Quenched free energy of a disordered interface between two walls

An interface has heights 0 to 3, and at each step stays level, with weight x, or moves by one. It then gains the weight u at height 0 or v at height 3. Steps are independently of type A with v = 3 or B with v = 4, with probabilities 2/3 and 1/3, and x = 2 and u = 1 throughout. Bound γ = lim ⟨ln Z⟩/N = −βf per step.

Bounds are rounded outwards (lower ones down, upper ones up), as are the least and greatest ratios below. Gaps come from the printed numbers.

The state is the height. From the old state (row) to the new (column), the transfer matrices are A = [2 1 0 0; 1 2 1 0; 0 1 2 3; 0 0 1 6] and B = [2 1 0 0; 1 2 1 0; 0 1 2 4; 0 0 1 8].

By Jensen, averaging Z itself bounds γ from above: (2/3)A + (1/3)B = [6 3 0 0; 3 6 3 0; 0 3 6 10; 0 0 3 20]/3 has the characteristic polynomial 3λ⁴ − 38λ³ + 140λ² − 172λ + 50 and top eigenvalue 7.3174, so γ ≤ 1.9903. Multiplying each type's matrix by some c > 0 only adds ⟨ln c⟩ to γ, but can improve this annealed bound (Morita). Annealing shifts the types' frequencies to 0.608 and 0.392, and c = (9, 7) counters that. It gives [50 25 0 0; 25 50 25 0; 0 25 50 82; 0 0 25 164]/3, with eigenvalue 60.1171, and subtracting (2/3) ln 9 + (1/3) ln 7 leaves γ ≤ 1.9829. Such weights on runs of 2, 3 and 4 steps give 1.9828391, 1.9828391 and 1.9828391. From below, ln Z is convex in the entries' logarithms, so each entry may be replaced by its geometric mean: [2 1 0 0; 1 2 1 0; 0 1 2 3.30193; 0 0 1 6.60385] has eigenvalue 7.25652, and γ ≥ 1.9819.

End the product of matrices with the column e = (1, 1, 4, 3), which doesn't change γ. A step M after the k steps W multiplies Z by a weighted mean of the ratios of WMe's components to We's, whatever came earlier. So the mean logarithms of the least and greatest ratio bound γ.
k = 0: Ae = (3, 7, 18, 22): 3 to 22/3; Be = (3, 7, 21, 28): 3 to 28/3. So ln 3 ≤ γ ≤ (2/3) ln(22/3) + (1/3) ln(28/3), or 1.098 ≤ γ ≤ 2.073.
k = 1: AAe = (13, 35, 109, 150): 13/3 to 75/11; ABe = (13, 38, 133, 189): 13/3 to 189/22; BAe = (13, 35, 131, 194): 13/3 to 97/14; BBe = (13, 38, 161, 245): 13/3 to 35/4. So ln(13/3) ≤ γ ≤ (4/9) ln(75/11) + (2/9) ln(189/22) + (2/9) ln(97/14) + (1/9) ln(35/4), or 1.466 ≤ γ ≤ 2.003.
k = 2: AAAe = (61, 192, 703, 1009): 61/13 to 6.727; AABe = (64, 222, 871, 1267): 64/13 to 8.447; ABAe = (61, 214, 879, 1295): 61/13 to 185/27; ABBe = (64, 250, 1095, 1631): 64/13 to 233/27; BAAe = (61, 192, 853, 1309): 61/13 to 6.748; BABe = (64, 222, 1060, 1645): 64/13 to 8.480; BBAe = (61, 214, 1073, 1683): 61/13 to 6.870; BBBe = (64, 250, 1340, 2121): 64/13 to 303/35. The unrounded ratios give 1.561 ≤ γ ≤ 1.990.
k = 3: AAAAe = (314, 1148, 4625, 6757): 314/61 to 6.697; AAABe = (350, 1379, 5765, 8473): 350/61 to 8.398; AABAe = (336, 1368, 5857, 8649): 21/4 to 6.827; AABBe = (378, 1659, 7333, 10881): 189/32 to 8.589; ABAAe = (314, 1298, 5825, 8707): 314/61 to 6.724; ABABe = (350, 1568, 7277, 10930): 350/61 to 8.441; ABBAe = (336, 1562, 7409, 11171): 21/4 to 6.850; ABBBe = (378, 1904, 9293, 14066): 189/32 to 8.625; BAAAe = (314, 1148, 5634, 8775): 314/61 to 6.704; BAABe = (350, 1379, 7032, 11007): 350/61 to 8.409; BABAe = (336, 1368, 7152, 11239): 21/4 to 6.833; BABBe = (378, 1659, 8964, 14143): 189/32 to 8.598; BBAAe = (314, 1298, 7134, 11325): 314/61 to 6.730; BBABe = (350, 1568, 8922, 14220): 350/61 to 8.450; BBBAe = (336, 1562, 9092, 14537): 21/4 to 6.854; BBBBe = (378, 1904, 11414, 18308): 189/32 to 8.632. The unrounded ratios give 1.682 ≤ γ ≤ 1.986.

Gaps are relative to the plain annealed bound's excess over the last row's midpoint, 0.0075.
k | sequences | γ ≥ | γ ≤ | gap | time
3 | 16 | 1.682 | 1.986 | 4053% | <0.01 s
4 | 32 | 1.801 | 1.984 | 2440% | <0.01 s
5 | 64 | 1.886 | 1.984 | 1307% | <0.01 s
6 | 128 | 1.935 | 1.984 | 653% | <0.01 s
7 | 256 | 1.960 | 1.983 | 307% | <0.01 s
8 | 512 | 1.972 | 1.983 | 147% | <0.01 s
10 | 2,048 | 1.9807 | 1.9829 | 29% | <0.01 s
12 | 8,192 | 1.98241 | 1.98285 | 5.9% | 0.04 s
14 | 32,768 | 1.982753 | 1.982840 | 1.2% | 0.1 s
16 | 131,072 | 1.982821 | 1.982840 | 0.25% | 0.6 s
18 | 524,288 | 1.9828354 | 1.9828391 | 0.049% | 3 s

The periodic chain ABA = [14 14 6 3; 14 20 18 36; 6 17 52 216; 1 10 69 336] grows at 1.9826 per step, below γ. Long pure stretches, with eigenvalues 6.6742 and 8.6188, give 1.9835, above γ.